Zero-range trimers of three nucleons of total spin and isospin 1/2

Three nucleons of total spin and isospin 1/2 are at rest in the continuum, with orbital angular momentum L = 0. Units are MeV and fm, with ħ²/2m = 20.74. The spin-singlet and spin-triplet pairs have zero-range s-wave forces, which act only while the third particle's wave number q is below Λ = 1.7. The scattering length is a₁ = −5, −10, −23.7, ∞, 20 or 6 for the first, with a₂ = 4.32. Enclose the trimers' energies E = −B.

Bounds and ranges are rounded outwards (lower ends down, upper ends up), with λ and each entry of Schur's maximum rounded up. Percentage excesses come from the printed bounds.

Counting levels. Below the dimer threshold, the number of levels under −B equals the number of eigenvalues above 1 of the Skorniakov–Ter-Martirosian kernel K(q, q′) on 0 < q < Λ (Birman–Schwinger). With k = ħ²/2m, a pair ij and its spectator l have kinetic energy κp² + νq², where κ = kᵢ + kⱼ and ν = kₗ + kᵢkⱼ/κ, and d(q) is the pair's inverse scattering amplitude. Passing a particle k from a pair κ to a pair κ′ contributes w/(π sin φ) times the Legendre function Q₀(z) = artanh(1/z), where sin φ = k/√(κκ′) and w counts the spin-weighted exchanges:
spin-singlet has κ = 41.48 and ν = 31.11, so d₁(q) = √(0.75q² + 0.02411B) − 1/a₁;
spin-triplet has κ = 41.48 and ν = 31.11, so d₂(q) = √(0.75q² + 0.02411B) − 1/a₂;
w = 1/2 and sin φ ≈ 0.5000 give K₁₁ ≈ 0.3183 Q₀[(41.48q² + 41.48q′² + B)/(41.48qq′)]/√(d₁(q) d₁(q′));
w = 3/2 and sin φ ≈ 0.5000 give K₁₂ ≈ 0.9549 Q₀[(41.48q² + 41.48q′² + B)/(41.48qq′)]/√(d₁(q) d₂(q′));
w = 1/2 and sin φ ≈ 0.5000 give K₂₂ ≈ 0.3183 Q₀[(41.48q² + 41.48q′² + B)/(41.48qq′)]/√(d₂(q) d₂(q′)).
K is symmetric. These decimals are rounded, and everything is calculated from the unrounded κ, ν and sin φ.

Scale invariance. At B = 1/a = 0 and without the cut-off, each block multiplies q^(is − 1/2) by 2w sinh(φs)/[s sin 2φ cosh(πs/2)]. At s = 0 these form the matrix [0.6046, 1.8138; 1.8138, 0.6046], whose top eigenvalue is at most λ = 2.419. It falls to 1 at s₀ ∈ [1.00623, 1.00624], so when every a is infinite there is an Efimov tower, with energy ratios tending to exp(2π/s₀) ≈ 515. Since Q₀ is positive and falls as B grows, Schur's test rules out levels below −B if d(q) ≥ λq√(ν/κ) for all q < Λ. Take a₁ = −23.7, where the threshold is at B ≈ 2.223. The worst q is Λ, so B ≤ max of κ(λΛ√(ν/κ) + 1/a)² − νΛ², that is of 424 and 507.

Sharper tests. A trace of K² or K⁴ below 1 also excludes levels. For two-sided bounds, K is interpolated at n Gauss points on each of about 5 panels (more at shallower depths). Analyticity bounds the error in the Hilbert–Schmidt norm by a δ ∝ 3⁻ⁿ, and no eigenvalue moves by more. For the lowest level:
test | B ≥ | B ≤ | its excess over the best lower bound | time
Schur's test | – | 507 | 6960% | <0.01 s
tr K² < 1 | – | 9.76 | 36% | 0.06 s
tr K⁴ < 1 | – | 7.46 | 3.9% | 0.07 s
n = 7, δ ≈ 0.058 | 4.9 | 8.9 | 24% | 0.1 s
n = 10, δ ≈ 0.0022 | 7.12 | 7.24 | 0.82% | 0.09 s
n = 14, δ ≈ 2.7×10⁻⁵ | 7.1805 | 7.1819 | 0.0098% | 0.1 s
n = 19, δ ≈ 1.1×10⁻⁷ | 7.181198 | 7.181214 | 0.00022% | 0.1 s
At that level K's largest eigenvalues in size are about 1.000, −0.492, 0.163, −0.080 and 0.026; all but the 1 are slack in the traces. The leading eigenvector is 46% spin-singlet and 54% spin-triplet. As the depth below threshold shrinks, the three highest eigenvalues rise (uncertified; the trace runs over all, unrounded):
depth | first | second | third | tr K²
500 | 0.0381 | 0.00012 | 4.8×10⁻⁷ | 0.001813
50 | 0.3641 | 0.0181 | 0.00101 | 0.1659
5 | 0.9978 | 0.1626 | 0.0261 | 1.270
0.5 | 1.480 | 0.3591 | 0.0782 | 2.838
0.05 | 1.726 | 0.4642 | 0.1068 | 3.832
0.0005 | 1.862 | 0.5180 | 0.1206 | 4.413

The spectrum, with n = 19 (14 for the last column) and up to five levels. Depths are measured from the threshold.
a₁ | threshold B | depths of the levels | any other is shallower than
−5 | 2.223 | [3.541, 3.542] | 0.0002
−10 | 2.223 | [4.381, 4.382] | 0.0002
−23.7 | 2.223 | [4.958, 4.959] | 0.0002
∞ | 2.223 | [5.428, 5.429] | 0.0002
20 | 2.223 | [6.044, 6.045] | 0.0002
6 | 2.223 | [7.768, 7.769] | 0.0002